Free energy of a spin-1/2 Heisenberg cluster on a 2×4 square grid

Quantum spins a, b, c, d, e, f, g, h of size 1/2 have H = ΣJ S·S′ = a·b + c·d + e·f + g·h + 2 (a·e + b·c + b·f + c·g + d·h + f·g). With ħ and Boltzmann's constant 1, bound F = −T ln Z at T = 2.

Bounds are rounded outwards (lower ones down, upper ones up), and the gaps between them come from the printed numbers.

There are 2⁸ = 256 states. With X = S(S + 1) = 3/4, the means mₙ of Hⁿ over them are m₁ = 0, m₂ = ΣJ²XX′/3 = (4×(3/4)² + 6×4×(3/4)²)/3 = 21/4 and, with no triangles, m₃ = −ΣJ³XX′/6 = −(4×(3/4)² + 6×8×(3/4)²)/6 = −39/8. Exact integer traces give the next ones as 2451/32, −6615/32, 118863/64, −541989/64.

Adding angular momenta, a·b ≥ −3/4, 2 a·e ≥ −3/2, 2 c·(b + g) ≥ −2, 2 f·(b + g) ≥ −2, c·d ≥ −3/4, 2 d·h ≥ −3/2, e·f ≥ −3/4 and g·h ≥ −3/4, so H ≥ −10. Parallel spins give the ceiling 4.

Z/256 is the mean over the spectrum of φ(x) = exp(−(1/2)x), whose derivatives alternate in sign. A Gauss, Radau or Lobatto rule replaces the spectrum by a few weighted nodes with the same first K moments. It fixes none, one or both of those two ends as nodes, and the others are the roots of an orthogonal polynomial. By Hermite's remainder it overestimates Z if it has a node at −10, and otherwise underestimates it.
K = 2: Radau gives (21/421) φ(−10) + (400/421) φ(21/40) ≈ 7.403 + 0.731, so F ≥ −15.283.
   Radau gives (64/85) φ(−21/16) + (21/85) φ(4) ≈ 1.4513 + 0.0334, so F ≤ −11.880.
K = 3: Lobatto gives 0.016904 φ(−10) + 0.7896 φ(−213/278) + 0.1935 φ(4) ≈ 2.509 + 1.158 + 0.026, so F ≥ −13.704.
   Gauss, from the roots of 28x² + 26x − 147, gives 0.40070 φ(−2.8021) + 0.59930 φ(1.8736) ≈ 1.627 + 0.235, so F ≤ −12.333.
K = 4: Radau, from the roots of 19144x² − 1212x − 90537, gives 0.0054298 φ(−10) + 0.49204 φ(−2.1433) + 0.50253 φ(2.2066) ≈ 0.806 + 1.437 + 0.167, so F ≥ −12.850.
   Radau, from the roots of 3240x² + 10604x − 7041, gives 0.2176 φ(−3.839) + 0.6681 φ(0.5661) + 0.1143 φ(4) ≈ 1.4835 + 0.5034 + 0.0155, so F ≤ −12.479.
K = 5: Lobatto, from the roots of 1687352x² + 3833804x − 4960671, gives 0.002101 φ(−10) + 0.29105 φ(−3.1929) + 0.6096 φ(0.9208) + 0.09725 φ(4) ≈ 0.312 + 1.436 + 0.385 + 0.013, so F ≥ −12.618.
   Gauss, from the roots of x³ + 2.4717x² − 12.294x − 8.1015, gives 0.1136 φ(−4.715) + 0.5761 φ(−0.6036) + 0.3103 φ(2.847) ≈ 1.200 + 0.779 + 0.075, so F ≤ −12.529.
K = 6: Radau, from the roots of x³ + 1.135x² − 12.21x − 1.779, gives 0.0009086 φ(−10) + 0.1695 φ(−4.045) + 0.5750 φ(−0.1440) + 0.2546 φ(3.054) ≈ 0.135 + 1.281 + 0.618 + 0.055, so F ≥ −12.564.
   Radau, from the roots of x³ + 5.5914x² − 2.0840x − 14.881, gives 0.05705 φ(−5.476) + 0.4140 φ(−1.707) + 0.4552 φ(1.592) + 0.07370 φ(4) ≈ 0.882 + 0.972 + 0.205 + 0.010, so F ≤ −12.544.

Twenty traces took 0.02 s. Gaps are relative to −T ln 256 − F, which is 1.46 at the last row's midpoint.
K | F ≥ | F ≤ | gap
6 | −12.564 | −12.544 | 1.4%
7 | −12.5515 | −12.5480 | 0.24%
8 | −12.54937 | −12.54877 | 0.041%
9 | −12.548986 | −12.548897 | 0.0061%
10 | −12.548929 | −12.548916 | 0.00089%
11 | −12.5489200 | −12.5489186 | 9.6×10⁻⁵%
For the lower bound at K = 6, the bond-by-bond floor −12 gives −12.575, and the floor −7.35 from a certified diagonalization gives −12.554.

The susceptibility has χT = tr M²e^(−H/T)/Z, with M = ΣSᶻ. The same rules bound that trace, on the spectrum weighted by M², and it is divided by the opposite bound on Z. The mean of M² over all states is ΣX/3 = 2, that of M²H is (2/9)ΣJXX′ = 2, and higher powers of H give 45/4, 157/8, 269/2, 3457/16. With K = 12:
T | F ≥ | F ≤ | χT ≥ | χT ≤
8 | −44.702 | −44.701 | 1.756 | 1.757
4 | −22.883 | −22.882 | 1.528 | 1.529
2 | −12.549 | −12.548 | 1.127 | 1.128
1 | −8.427 | −8.426 | 0.560 | 0.561
1/2 | −7.52 | −7.43 | 0.09 | 0.13